Rydberg blockade on a 23-site patch of the kagome lattice, at detuning Δ = 2

23 atoms sit on a triangular grid of spacing 1 (dots are empty):
   .   .   .   1   .   .
 .   .   2   3   4   5   .
   6   .   7   .   8   .
 9  10  11  12  13  14  15
   .  16   .  17   .  18
 .  19  20  21  22   .   .
   .   .  23   .   .   .
A radius of 1.9 blockades 64 pairs. No such pair may be doubly excited. In units of half the Rabi frequency, H = −Σ σˣᵢ − Δk on the allowed configurations, where k counts excited atoms and Δ = 2. Bound the lowest energy E₀.

Bounds, including those on Hψ/ψ, ⟨k⟩ and the cliques' levels, are rounded outwards (lower ones down, upper ones up) unless marked ≈. Widths come from the printed bounds.

Keeping the blockade only inside the cliques {1,5}, {2,7,11}, {3,4,8}, {6,9,10}, {12,13,17}, {14,15,18}, {16,19,20}, {21,22,23} enlarges the space, which can only lower the energy. Each clique is then a superatom whose drive grows as √size, with lowest level −(2 + √(4 + 4×3))/2 = −3 and −(2 + √(4 + 4×2))/2 > −2.733, so E₀ ≥ −7×3 − 2.733 = −23.733.

Off-diagonal elements are ≤ 0, so E₀ ≥ min Hψ/ψ for any ψ > 0 (Barta). The N(k) configurations with k excitations leave at most F(k) atoms free to be excited. Take ψ = 1.03ᵏ. Then Hψ/ψ (last column) is lowest for an excited set that leaves the most free:
k | N | such a set | its free atoms | F | −k/1.03 − 2k − 1.03F ≥
0 | 1 | {} | {1…23} | 23 | −23.69
1 | 23 | {9} | {1…5,7,8,11…15,17…23} | 19 | −22.55
2 | 189 | {5,15} | {2,3,6,7,9…13,16,17,19…23} | 16 | −22.43
3 | 703 | {3,5,15} | {6,9,10,11,13,16,17,19…23} | 12 | −21.28
4 | 1242 | {3,5,13,15} | {6,9,10,11,16,19,20,21,23} | 9 | −21.16
5 | 1014 | {1,6,7,8,18} | {16,17,19,20,21,23} | 6 | −21.04
6 | 352 | {1,6,7,8,17,18} | {16,19,23} | 3 | −20.92
7 | 43 | {1,6,7,8,16,17,18} | {23} | 1 | −21.83
8 | 2 | {1,6,7,8,16,17,18,23} | {} | 0 | −23.77
So this ψ gives E₀ ≥ −23.77. From above, ψ = 4.3ᵏ weights the rows by N×18.49ᵏ, mostly k = 5 (2.9%), k = 6 (18.6%), k = 7 (42.1%) and k = 8 (36.2%). The unrounded weights give ⟨k⟩ ≥ 7.1115, so E₀ ≤ −(2 + 2/4.3)⟨k⟩ ≤ −17.53.

Now let ψ be any function of k. Barta gives E₀ ≥ −21.27 if every ratio r(k) = ψ(k+1)/ψ(k) has F(k)r(k) ≤ 21.27 − 2k − k/r(k−1). Rounding each down:
  r(0) = 21.27/23 → 0.924
  r(1) = (21.27 − 2 − 1/0.924)/19 → 0.957
  r(2) = (21.27 − 4 − 2/0.957)/16 → 0.948
  r(3) = (21.27 − 6 − 3/0.948)/12 → 1.008
  r(4) = (21.27 − 8 − 4/1.008)/9 → 1.033
  r(5) = (21.27 − 10 − 5/1.033)/6 → 1.071
  r(6) = (21.27 − 12 − 6/1.071)/3 → 1.222
  r(7) = (21.27 − 14 − 7/1.222)/1 → 1.541
and finally 21.27 − 16 − 8/1.541 ≈ 0.079 ≥ 0. This is a tridiagonal eigenproblem with squared off-diagonals (k+1)F(k) = 23, 38, 48, 48, 45, 36, 21, 8. Rayleigh's upper bound replaces F(k) by its mean (k+1)N(k+1)/N(k), giving 23, 2²×189/23 ≈ 32.9, 3²×703/189 ≈ 33.5, 4²×1242/703 ≈ 28.3, 5²×1014/1242 ≈ 20.4, 6²×352/1014 ≈ 12.5, 7²×43/352 ≈ 5.99, 8²×2/43 ≈ 2.98.

Or each excited atom brings its own factor:
atoms | neighbours | factor | true occupation ≈
9, 15 | 9: {6,10,16} | 1.11 | 0.84
1, 23 | 1: {2,3,4,5} | 1.11 | 0.005
5, 19 | 5: {1,4,8,14} | 1.11 | 0.84
6, 18 | 6: {2,9,10,11} | 1.11 | 0.005
2, 22 | 2: {1,3,6,7,11} | 0.76 | 0.004
3, 21 | 3: {1,2,4,7,8,12} | 1.11 | 0.83
4, 20 | 4: {1,3,5,7,8,13} | 0.76 | 0.0002
10, 14 | 10: {6,7,9,11,16,19} | 0.76 | 0.0002
7, 17 | 7: {2,3,4,10,11,12,13} | 1.11 | 0.001
8, 16 | 8: {3,4,5,12,13,14,15} | 1.11 | 0.001
11, 13 | 11: {2,6,7,10,12,16,17,20} | 1.11 | 0.83
12 | 12: {3,7,8,11,13,16,17,21} | 0.76 | 0.0001
Of the 3569 configurations, none is worse than the first of these three:
  {2,4,10,12,14,20,22} excited, none free: −14 − 7/0.76 ≥ −23.211
  {3,5,9,11,13,15,19,21} excited, none free: −16 − 8/1.11 ≥ −23.208
  {1,6,7,8,16,17,18,23} excited, none free: −16 − 8/1.11 ≥ −23.208
So E₀ ≥ −23.211, against −23.77 with one factor.

Barta's and Rayleigh's bounds, each optimized separately, with parameters counted after symmetry and widths relative to the 3.3702 that driving provably gains below −16:
  ψ(k), from the two tridiagonal eigenvalues (8 parameters): [−21.2628, −17.7231], 105%
  a factor per excited atom (12 parameters): [−23.1764, −19.3666], 113%
  × a function of k (19 parameters, 0.1 s): [−21.0455, −19.3675], 50%
  × a factor per free atom (31 parameters, 0.4 s): [−19.6934, −19.3700], 9.6%
  × pair factors at distance 2 in the blockade graph (83 parameters, 4 s): [−19.4698, −19.3701], 3.0%
  eigenvector (all 3569 configurations): [−19.3703, −19.3702]

With 83 parameters, the ψ found by minimizing ⟨H⟩ has min Hψ/ψ ≈ −32.00, while Barta's best ψ has ⟨H⟩ ≈ −19.09.

Eigenvectors also give E₀ ≥ −17.7169 at Δ = 1.75 and −21.0795 at 2.25. By concavity in Δ, the ground state's ⟨k⟩ lies between 4(19.3702 − 17.7169) = 6.6132 and 4(21.0795 − 19.3702) = 6.8372.